Frustrating spins 1 on a 9-site fragment of the face-centred cubic lattice

All 9 sites have spin s = 1. H = Σ J Sᵢ·Sⱼ over 13 bonds:
J = 1 on 1–2, 1–4, 3–6, 3–7, 4–9, 5–9, 7–9, 8–9
J = x on 1–3, 2–4, 4–7, 5–8, 6–7
As x rises from 0, bound the first point x* at which the ground state's total spin changes.

Bounds are rounded outwards (lower ones down, upper ones up), and the intercepts and slopes of the states' lines are rounded up. Percentages come from the printed bounds.

Write H = A + xB. For x ≤ 0, Lieb–Mattis applies to the sublattices {1,3,9} and {2,4…8}, of spins 3×1 = 3 and 6×1 = 6, so S = 3. Let E be the lowest energy with S = 3, and F that of the other 9 sectors. Certified diagonalization (0.5 s) gives, at x = 0:
S | multiplets | energy ≥ | slope ⟨B⟩ ≤
0 | 232 | −8.869 | 1.414
1 | 603 | −9.663 | 2.092
2 | 750 | −10.239 | 2.929
3 | 672 | −10.693 | 4.120
4 | 468 | −8.918 | 4.554
5 | 258 | −6.956 | 4.157
6 | 111 | −4.247 | 4.776
The 3 sectors left out have energy ≥ −1.297.

Split B into solvable pieces, with S(…) summing spins:
  0.5 S₄·S(2,7) ≥ −0.5×1×(2 + 1) = −1.5; likewise S₇·S(4,6)
  S₁·S₃ ≥ −1×(1 + 1) = −2
  0.5 S₂·S₄ ≥ −0.5×1×(1 + 1) = −1; likewise S₆·S₇
  S₅·S₈ ≥ −1×(1 + 1) = −2
Pairs in several pieces get their full J: 2×0.5 = 1 on 2–4, 4–7 (and pairs equivalent by symmetry). So B ≥ −2×1.5 − 2 − 2×1 − 2 = −9. By Weyl, F ≥ −10.239 − 9x while E's state at x = 0 gives E ≤ −10.692 + 4.12x, so x* ≥ 0.453/13.12 ≥ 0.0345.

E and F are concave, so they lie above their chords and below their states' lines ⟨A⟩ + x⟨B⟩. The spin holds while one of E's lines is under F's chords, and has changed once one of F's lines is under E's chords. A coarse scan first finds the spin changed at x = 0.5, so start there.
x = 0.5: E ≥ −8.9 with line −10.334 + 2.871x, and F ≥ −9.102 (S = 1) with line −8.889 − 0.425x.
  −10.692 + 4.12x minus F's chord is −0.453 at 0 and 0.47 at 0.5, so x* ≥ 0.5×0.453/0.923 ≥ 0.24.
  −8.889 − 0.425x minus E's chord is 1.804 at 0 and −0.2015 at 0.5, so x* ≤ 0.5×1.804/2.0055 ≤ 0.45.
x = 0.3: E ≥ −9.541 with line −10.59 + 3.502x, and F ≥ −9.465 (S = 2) with line −10.124 + 2.201x.
  [0, 0.3] is safe: at worst, at 0.3, −9.539 < −9.465.
  −10.59 + 3.502x minus F's chord is −0.0744 at 0.3 and 0.263 at 0.5, so x* ≥ 0.3 + 0.2×0.0744/0.3374 ≥ 0.344.
  −10.124 + 2.201x minus E's chord is 0.0773 at 0.3 and −0.1235 at 0.5, so x* ≤ 0.3 + 0.2×0.0773/0.2008 ≤ 0.377.
x = 0.4: E ≥ −9.205 with line −10.488 + 3.211x, and F ≥ −9.259 (S = 2) with line −10.022 + 1.911x.
  −10.488 + 3.211x minus F's chord is −0.0597 at 0.3 and 0.0554 at 0.4, so x* ≥ 0.3 + 0.1×0.0597/0.1151 ≥ 0.351.
  −10.022 + 1.911x minus E's chord is 0.0923 at 0.3 and −0.0526 at 0.4, so x* ≤ 0.3 + 0.1×0.0923/0.1449 ≤ 0.364.
x = 0.36: E ≥ −9.335 with line −10.5345 + 3.3321x, and F ≥ −9.3374 (S = 2) with line −10.0683 + 2.0305x.
  −10.5345 + 3.3321x minus F's chord is −0.06987 at 0.3 and 0.002456 at 0.36, so x* ≥ 0.3 + 0.06×0.06987/0.072326 ≥ 0.3579.
  −10.0683 + 2.0305x minus E's chord is 0.08185 at 0.3 and −0.00232 at 0.36, so x* ≤ 0.3 + 0.06×0.08185/0.08417 ≤ 0.3584.

So 0.3579 ≤ x* ≤ 0.3584. The width is 0.14% of the lower end, and Weyl's bound reached 9.6% of that end. To first order in x, S = 2 would cross at (−10.239 + 10.693)/(4.12 − 2.929) ≈ 0.381. Classical spins start to cant near 0.177. Further diagonalization finds a ground state with S = 2 at x = 0.36; S = 1 at x = 0.5; S = 0 at x = 1 and 1.5; S = 1 at x = 2, 3, 5 and 10.